Handy–Bessis bounds for the potential x² − 0.5x on x > 0

A particle is held in x > 0 by a hard wall, where ψ = 0. It has H = ½p² + V, with V = x² − 0.5x and ħ = m = 1. Bound the lowest level, E₀.

Bounds, including derived ones, are rounded outwards (lower ones down, upper ones up). Widths and widening factors come from the printed numbers.

The lowest state has no node, so μₜ = ∫xᵗψ dx are the moments of a positive measure. For a test function h, (H − E)h = R with
  R = −0.5h″ + (x² − 0.5x − E)h.
At E = E₀, ∫Rψ dx = −σh(0), where σ = 0.5|ψ′| at x = 0. Taking h = xᵗ gives
  μₜ₊₂ − 0.5μₜ₊₁ − Eμₜ − 0.5t(t − 1)μₜ₋₂ + σδₜ₀ = 0
With μ₀ = 1, in terms of E, μ₁ and μ₂,
  σ = E + 0.5μ₁ − μ₂
  μ₃ = Eμ₁ + 0.5μ₂
  μ₄ = 1 + 0.5Eμ₁ + 0.25μ₂ + Eμ₂
  μ₅ = 0.5 + 3μ₁ + 0.25Eμ₁ + E²μ₁ + 0.125μ₂ + Eμ₂

Their Hankel matrix must be positive, also when weighted by x. For instance,
  μ₁μ₃ − μ₂² = Eμ₁² + 0.5μ₁μ₂ − μ₂² ≥ 0
  μ₂μ₄ − μ₃² = μ₂ − E²μ₁² − 0.5Eμ₁μ₂ + Eμ₂² ≥ 0
Where that fails, some h has R > 0 and is not negative at a wall, which the integral above forbids at E₀. At E = 1.1,
  h = x⁴ + 10x³ − 60x² + 80x + 3
  h″ = 12x² + 60x − 120
  R = x⁶ + 9.5x⁵ − 66.1x⁴ + 99x³ + 23x² − 119.5x + 56.7
R is positive for x > 0, with minimum 2.6 at x ≈ 0.857. As h > 0 too, the local energy E + R/h exceeds E, and E₀ > 1.1 (Barta).
At E = 1.9,
  h = x⁶ + 1000x⁵ − 6800x⁴ + 14000x³ − 3600x² − 10800x + 100
  h″ = 30x⁴ + 20000x³ − 81600x² + 84000x − 7200
  R = x⁸ + 999.5x⁷ − 7301.9x⁶ + 15500x⁵ + 2305x⁴ − 45600x³ + 53140x² − 21530x + 3410
R is positive for x > 0, with minimum 66 at x ≈ 1.45. Here h(0) = 100, and h changes sign at x ≈ 0.00923 and 2.13. Kept only where h < 0, so that hR < 0, the test function is a trial state of energy below E, so E₀ < 1.9.
The table has the best bounds found as more moments are used, each with an exactly checked h. Diagonalization guides the search for E. The interval's width is relative to the first excitation energy, E₁ − E₀ ≈ 2.59.

moments up to | matrix size | E₀ | width | seconds
x² | 2 | ≥ −0.1 | — | 0.03
x⁴ | 3 | ≥ −0.1 | — | 0.03
x⁶ | 4 | ≥ 1.27 | — | 0.05
x⁸ | 5 | [1.50, 1.82] | 0.12 | 0.05
x¹⁰ | 6 | [1.56, 1.647] | 0.034 | 0.07
x¹² | 7 | [1.6277, 1.647] | 0.0075 | 0.07
x¹⁴ | 8 | [1.6309, 1.6333] | 9.3×10⁻⁴ | 0.08
x¹⁶ | 9 | [1.63204, 1.63244] | 1.5×10⁻⁴ | 0.09
x²⁰ | 11 | [1.632345, 1.6323576] | 4.9×10⁻⁶ | 0.1
x²⁴ | 13 | [1.63235317, 1.63235351] | 1.3×10⁻⁷ | 0.2

With moments up to x¹⁰: leaving out the matrix weighted by x widens the interval to [0.5, 5.7], by a factor of 60. Any positive factor may multiply both the measure and the test function, which changes the recursion. With moments up to x¹⁰, and factors scaled to the diagonalized state's size:

factor | E₀ | width
exp(−0.6x) | [1.617, 1.668] | 0.020
exp(−1.5x) | [1.618, 1.641] | 0.0089
exp(−4x) | [1.610, 1.639] | 0.011
exp(−0.3x²) | [1.6313, 1.6358] | 0.0017
exp(−0.6x²) | [1.63216, 1.632389] | 8.8×10⁻⁵
exp(−1.6x²) | ≤ 1.673 | —

With the factor exp(−0.6x²),
  R = −0.5h″ + 1.2xh′ + (0.28x² − 0.5x + 0.6 − E)h
  0.28μₜ₊₂ − 0.5μₜ₊₁ + [0.6(2t + 1) − E]μₜ − 0.5t(t − 1)μₜ₋₂ + σδₜ₀ = 0
At E = 1.57,
  h = x⁴ − 40x² + 3000x + 10
  h′ = 4x³ − 80x + 3000
  h″ = 12x² − 80
  R = 0.28x⁶ − 0.5x⁵ − 7.37x⁴ + 860x³ − 1560.4x² + 685x + 30.3
R is positive for x > 0, with minimum 3.8 at x ≈ 0.936. Also h > 0, so E₀ > 1.57.
At E = 1.642,
  h = x⁴ + 4x³ − 7.4x² − 108x + 0.04
  h′ = 4x³ + 12x² − 14.8x − 108
  h″ = 12x² + 24x − 14.8
  R = 0.28x⁶ + 0.62x⁵ − 0.314x⁴ − 16.308x³ + 37.962x² − 29.084x + 7.35832
R is positive for x > 0, with minimum 0.051 at x ≈ 0.650. Here h(0) = 0.04, and h changes sign at x ≈ 3.70×10⁻⁴ and 4.13, so E₀ < 1.642.

moments up to | E₀ with this factor | width | seconds
x² | ≥ 0.3 | — | 0.02
x⁴ | ≥ 0.5 | — | 0.2
x⁶ | [1.588, 1.640] | 0.020 | 0.05
x⁸ | [1.6304, 1.63262] | 8.6×10⁻⁴ | 0.06
x¹⁰ | [1.63216, 1.632389] | 8.8×10⁻⁵ | 0.06
x¹² | [1.632338, 1.6323562] | 7.0×10⁻⁶ | 0.07
x¹⁴ | [1.6323519, 1.63235349] | 6.1×10⁻⁷ | 0.1
x¹⁶ | [1.63235311, 1.63235325] | 5.4×10⁻⁸ | 0.1

Together, these bounds put E₀ in [1.63235317, 1.63235325].

Let E* be the lowest level for V = x² − 0.25x. With test functions exp(−0.6x²) h,
  R = −0.5h″ + 1.2xh′ + (0.28x² − 0.25x + 0.6 − E)h
  0.28μₜ₊₂ − 0.25μₜ₊₁ + [0.6(2t + 1) − E]μₜ − 0.5t(t − 1)μₜ₋₂ + σδₜ₀ = 0
  σ = −0.6 + E + 0.25μ₁ − 0.28μ₂
  μ₃ = (−180μ₁ + 100Eμ₁ + 25μ₂)/28
  μ₄ = (2800 − 4500μ₁ + 2500Eμ₁ − 7775μ₂ + 2800Eμ₂)/784
At E = 1.85,
  h = x⁴ − 9x³ − x² + 130x + 0.1
  h′ = 4x³ − 27x² − 2x + 130
  h″ = 12x² − 54x − 2
  R = 0.28x⁶ − 2.77x⁵ + 5.52x⁴ + 15.5x³ − 39.622x² + 20.475x + 0.875
R is positive for x > 0, with minimum 0.18 at x ≈ 1.07. Also h > 0, so E* > 1.85.
At E = 1.89,
  h = x⁴ + 100x³ − 40x² − 1330x + 0.5
  h′ = 4x³ + 300x² − 80x − 1330
  h″ = 12x² + 600x − 80
  R = 0.28x⁶ + 27.75x⁵ − 32.69x⁴ − 131.4x³ + 282.24x² − 180.425x + 39.355
R is positive for x > 0, with minimum 2.0 at x ≈ 0.534. Here h(0) = 0.5, and h changes sign at x ≈ 3.76×10⁻⁴ and 3.78, so E* < 1.89.
Moments up to x¹⁶ put E* in [1.88058584, 1.88058590], and E* − E₀ in [0.24823259, 0.24823273].